Seven quantum particles joined as a network of 11 bonds: bounds from springs

Seven distinguishable particles of mass 1 move in the three-dimensional continuum at zero total momentum. They are bonded along 12, 14, 15, 23, 25, 34, 35, 45, 56, 57, 67, and H = Σpᵢ²/2mᵢ + Σ_bonds v(r), with ħ = 1. Bound the ground-state energy E for v = −1/r and v = r⁶.

Bounds are rounded outwards (lower ones down, upper ones up), and the constants in their formulas in the safe direction. Percentages come from the printed numbers.

If the kinetic energy is at least Σap², with each p conjugate to its bond, then E is at least the sum of the lowest levels e(a) of ap² + v. The naive split divides each particle's 1/2m equally among its bonds. Any springs kr²/2 on the bonds give a split that wastes nothing: if their ground state has ⟨r²⟩ = (3/2)D on a bond, then a = kD²/2 and p = Σₗ⟨rₗ·r⟩pₗ/⟨r²⟩ (optimized Hall–Post). In the tables D, a and e are rounded down in turn, and sums count each bond of a row. For k = 1 the normal modes' z = ω² solve (z − 1)(z − 3)³(z − 5)(z − 7) = 0, and are 1, 3, 3, 3, 5, 7, so Σω = ΣD ≈ 11.08.
bonds | naive a | D | a
12, 14, 23, 34 | 1/6 + 1/6 = 1/3 | 1.02456 | 0.52486
15, 25, 35, 45 | 1/6 + 1/12 = 1/4 | 0.92477 | 0.42759
56, 57 | 1/12 + 1/4 = 1/3 | 1.06296 | 0.56494
67 | 1/4 + 1/4 = 1/2 | 1.15470 | 0.66666

For v = −1/r, scaling gives e(a) = −0.25/a. The best springs obey k ∝ 1/D^(3/2), solved by iteration (0.07 s) and rounded.
bond | naive e | e at k = 1 | tuned k | D | a | e
12 (×4) | −0.7500 | −0.4764 | 0.82 | 1.0988 | 0.4950 | −0.5051
15 (×4) | −1.0000 | −0.5847 | 1 | 0.9635 | 0.4641 | −0.5387
56 (×2) | −0.7500 | −0.4426 | 0.56 | 1.4184 | 0.5633 | −0.4439
67 | −0.5000 | −0.3751 | 0.44 | 1.6666 | 0.6110 | −0.4092
Summing over bonds gives E ≥ −9.0000 (naive), −5.5047 (k = 1) and −5.4722 (tuned k). Parabolas α + 0.11 kr²/2 that touch v lie above it, so envelope theory gives Σα + (3/2)Σω ≤ −7.2971 + 14.6705 × √0.11, and E ≤ −2.4314. A Gaussian with variances sD has ⟨H⟩ ≤ 3.6677/s − 8.2539/√s, so E ≤ −4.6437 at s = 0.79. Write it as exp(−ρ²/4s). Any function of this hyperradius ρ sees at most −0.81505∇² − 33.535/ρ in 18 dimensions, the operator that reproduces those terms, so E ≤ −4.7743.
Thus −5.4722 ≤ E ≤ −4.7743. Relative to the best upper bound, the three splits fall short by 89%, 15% and 15%, and the envelope misses by 49%. Tuning the springs closes 4% of the gap left at k = 1.

For v = r⁶, scaling gives e(a) ≥ 4.33859 a^(3/4). The best springs obey k ∝ D², solved by iteration (0.06 s) and rounded.
bond | naive e | e at k = 1 | tuned k | D | a | e
12 (×4) | 1.903 | 2.6753 | 0.89 | 1.10679 | 0.54511 | 2.7524
15 (×4) | 1.533 | 2.2941 | 0.77 | 1.02696 | 0.40603 | 2.2068
56 (×2) | 1.903 | 2.8271 | 0.9 | 1.11649 | 0.56094 | 2.8121
67 | 2.579 | 3.2009 | 1 | 1.17444 | 0.68965 | 3.2833
Summing over bonds gives E ≥ 20.129 (naive), 28.7327 (k = 1) and 28.7443 (tuned k). Parabolas α + 4.31 kr²/2 that touch v lie below it, so envelope theory gives Σα + (3/2)Σω ≥ −10.678 + 15.431 × √4.31, and E ≥ 21.357. A Gaussian with variances sD has ⟨H⟩ ≤ 3.8578/s + 1486.8 s³, so E ≤ 29.995 at s = 0.171. Functions of its hyperradius see at most −0.85729∇² + 0.18773 ρ⁶ in 18 dimensions, so E ≤ 29.632.
Thus 28.7443 ≤ E ≤ 29.632. Relative to the best upper bound, the three splits fall short by 32%, 3.0% and 3.0%, and the envelope misses by 28%. Tuning the springs closes 1% of the gap left at k = 1.